Temple and Schur bounds for Ni₄ as a square

All 4 sites are Ni²⁺ (s = 1). H = Σ J Sᵢ·Sⱼ over 4 bonds (model values, cm⁻¹):
J = 8 on 1–4
J = 4 on 1–2, 2–3, 3–4
Bound E(S), the lowest energy of total spin S, and find the ground state's spin.

Bounds are rounded outwards (lower ones down, upper ones up), and the squared elements w and the terms of Schur's sum are rounded up. Errors and differences come from the printed numbers.

With S(…) summing spins, H is H₀ = 4 S(1,3)·S(2,4) plus V = 4 S₁·S₄. If S(1,3) and S(2,4) have spins a and b, H₀ has Kambe's levels ε = −2 a(a+1) − 2 b(b+1) + 2 S(S+1). Also 4 S₁·S₄ ≥ −4×1×(1 + 1) = −8.

By Weyl, a sector's nth level is at least its nth ε − 8; ρ is this bound for n = 2. Its first Kambe state has ⟨H⟩ = η ≥ E, where each bond of V adds J × projection factors × the dot product of the groups it joins. V's squared elements w to other states follow from 6j symbols, and only nonzero ones are listed. Temple gives E ≥ η − Σw/(ρ − η) if η < ρ. The Schur complement gives E ≥ L if L < ρ and Σ w/(ε − 8 − L) ≤ η − L.

S = 0, 3 multiplets: (a, b) = (2, 2) at ε = −24, (1, 1) at −8, (0, 0) at 0.
  η = −24 + 4×(1/2)×(1/2)×(−6) = −30, and ρ = −16.
  To (1, 1) at −8: w = 4²×5/12 < 6.667
  Temple: E ≥ −30 − 6.667/14 ≥ −30.477.
  Schur: L = −30.462 works, as 6.667/14.462 ≤ 0.4611 ≤ 0.462.

S = 1, 6 multiplets: (a, b) = (2, 2) at ε = −20, (1, 2) at −12, (2, 1) at −12, (1, 1) at −4, …
  η = −20 + 4×(1/2)×(1/2)×(−5) = −25, and ρ = −20.
  To (1, 2) at −12: w = 4²×3/16 = 3
  To (2, 1) at −12: w = 4²×3/16 = 3
  To (1, 1) at −4: w = 4²×5/16 = 5
  Temple: E ≥ −25 − 11/5 ≥ −27.200.
  Schur: L = −26.302 works, as 3/6.302 + 3/6.302 + 5/14.302 ≤ 0.4761 + 0.4761 + 0.3497 = 1.3019 ≤ 1.302.

Diagonalization certifies −30.3396 ≤ E(0) ≤ −30.3395. Errors from that upper end, relative to η − E ≈ −30 + 30.3395 = 0.3395, with Schur and Ritz keeping the lowest Kambe states exactly:
  Weyl: ≥ −32 (489%)
  Temple: ≥ −30.477 (41%)
  1 state: ≥ −30.462 (36%), ≤ −30 (100%)
  2 states: ≥ −30.3439 (1.3%), ≤ −30.327 (3.7%)
Second-order perturbation theory, −30 − 6.667/16 ≈ −30.417, is too low by 23% of η − E.

For other spins Weyl gives E(2) ≥ −20 from (2, 2), E(3) ≥ −8 from (2, 2), E(4) ≥ 8 from (2, 2). So S = 0 is lowest, by between −26.302 + 30.3395 = 4.0375 and −25 + 30.3396 = 5.3396 cm⁻¹.